Driven two-mode Jaynes–Cummings model: which of two sectors lies lower

A doublet (σz = ±1, σ₊ = σ₋† = |↑⟩⟨↓|) couples to untruncated oscillators a and b. In units of a's quantum,
H = a†a + b†b + σz + 0.3(abσ₊ + a†b†σ₋) + 1.5(σ₊ + σ₋).
E₁ is the lowest energy among the states that H connects to |0,0,↓⟩ (no quanta in a, none in b), and E₂ the same for |1,0,↓⟩. Enclose E₂ − E₁.

Bounds are rounded outwards (lower ones down, upper ones up), and pivots are rounded down. Gaps come from the printed numbers.

First sector. abσ₊ annihilates |0,0,↓⟩, and σ₊ and a†b†σ₋ alternately generate |0,0,↓⟩, |0,0,↑⟩, |1,1,↓⟩, |1,1,↑⟩, |2,2,↓⟩, …. In this chain d(n) = ⟨n|H|n⟩ and β(n) = ⟨n−1|H|n⟩², counting sites from 0.
|j,j,↓⟩: d(2j) = j + j − 1 = 2j − 1, β(2j) = 0.09j².
|j,j,↑⟩: d(2j+1) = j + j + 1 = 2j + 1, β(2j+1) = 2.25.
Thus d = −1, 1, 1, 3, 3, 5, 5, 7, … and β = 0, 2.25, 0.09, 2.25, 0.36, 2.25, 0.81, 2.25, ….

Second sector. abσ₊ annihilates |1,0,↓⟩, and σ₊ and a†b†σ₋ alternately generate |1,0,↓⟩, |1,0,↑⟩, |2,1,↓⟩, |2,1,↑⟩, |3,2,↓⟩, ….
|j+1,j,↓⟩: d(2j) = (j+1) + j − 1 = 2j, β(2j) = 0.09j(j+1).
|j+1,j,↑⟩: d(2j+1) = (j+1) + j + 1 = 2j + 2, β(2j+1) = 2.25.
Thus d = 0, 2, 2, 4, 4, 6, 6, 8, … and β = 0, 2.25, 0.18, 2.25, 0.54, 2.25, 1.08, 2.25, ….

In the first sector, ψ = (50, −27, 3, −1) has Σψ² = 3239 and Σdψ² = −2500 + 729 + 9 + 3 = −1759, and the links subtract 2(1350√2.25 + 81√0.09 + 3√2.25) ≥ 4107.6, so ⟨H⟩ ≤ (−1759 − 4107.6)/3239 ≤ −1.811. For any weight q > 0, a link can lower the energy by at most qψ(n)² + (β/q)ψ(n−1)², by a completed square. So H ≥ diag R, with R(n) = d(n) − q(n) − β(n+1)/q(n+1) and q(0) = 0. In the second sector, q(2j) = j+1 and q(2j+1) = 4 give, for n ≥ 1,
R(2j) = 2j − (j+1) − 0.5625 = j − 1.5625,
R(2j+1) = 2j + 2 − 4 − 0.09(j+1) = 1.91j − 2.09.
Beyond site 3, R(n) ≥ R(4) = 0.4375 ≥ x = −0.822, so there the pivots of H − x, eliminated inwards by p(n) = d(n) − x − β(n+1)/p(n+1), are at least q(n). From q(4) = 3, rounding down:
p(3): 4.822 − 0.54/3 → 4.642
p(2): 2.822 − 2.25/4.642 → 2.337
p(1): 2.822 − 0.18/2.337 → 2.744
p(0): 0.822 − 2.25/2.744 → 0.002
All are positive, so E₂ ≥ −0.822 > −1.811 ≥ E₁.

Conversely, for E₂, ψ = (50, −27, 5, −2) has Σψ² = 3258 and Σdψ² = 1458 + 50 + 16 = 1524, and the links subtract 2(1350√2.25 + 135√0.18 + 10√2.25) ≥ 4194.5, so ⟨H⟩ ≤ (1524 − 4194.5)/3258 ≤ −0.819. For E₁, q(2j) = 1.6j and q(2j+1) = 4 give
R(2j) = 2j − 1 − 1.6j − 0.5625 = 0.4j − 1.5625,
R(2j+1) = 2j + 1 − 4 − 0.05625(j+1) = 1.94375j − 3.05625.
Beyond site 3, R(n) ≥ R(4) = −0.7625 ≥ x = −1.813, and from q(4) = 3.2:
p(3): 4.813 − 0.36/3.2 → 4.7
p(2): 2.813 − 2.25/4.7 → 2.334
p(1): 2.813 − 0.09/2.334 → 2.774
p(0): 0.813 − 2.25/2.774 → 0.001
Hence 0.989 ≤ E₂ − E₁ ≤ −0.819 + 1.813 = 0.994.

With more digits, and the two gaps' sum relative to the splitting of about 0.991:
last site kept | E₁ | E₂ | both gaps/splitting | decided | time
1 | [−1.816, −1.802] | [−0.824, −0.802] | 0.036 | yes | 6 ms
2 | [−1.8118, −1.8099] | [−0.8209, −0.8171] | 0.0058 | yes | 5 ms
3 | [−1.811439, −1.811396] | [−0.82023, −0.82008] | 1.9e-4 | yes | 5 ms
4 | [−1.8114277, −1.8114239] | [−0.820185, −0.820172] | 1.7e-5 | yes | 6 ms
So 0.991238 ≤ E₂ − E₁ ≤ 0.991256 from the last row, against 1 without the coupling. The last row's upper states have ⟨a†a⟩ ≈ 0.00410, ⟨b†b⟩ ≈ 0.00410 and ⟨σz⟩ ≈ −0.548, against ⟨a†a⟩ ≈ 1.01, ⟨b†b⟩ ≈ 0.00828 and ⟨σz⟩ ≈ −0.542 (uncertified).

With the couplings scaled by λ:
λ | E₂ − E₁
0.25 | [0.999, 1.000]
0.5 | [0.998, 0.999]
0.75 | [0.996, 0.997]
1 | [0.991, 0.992]
1.25 | [0.984, 0.985]
1.5 | [0.975, 0.976]
2 | [0.953, 0.954]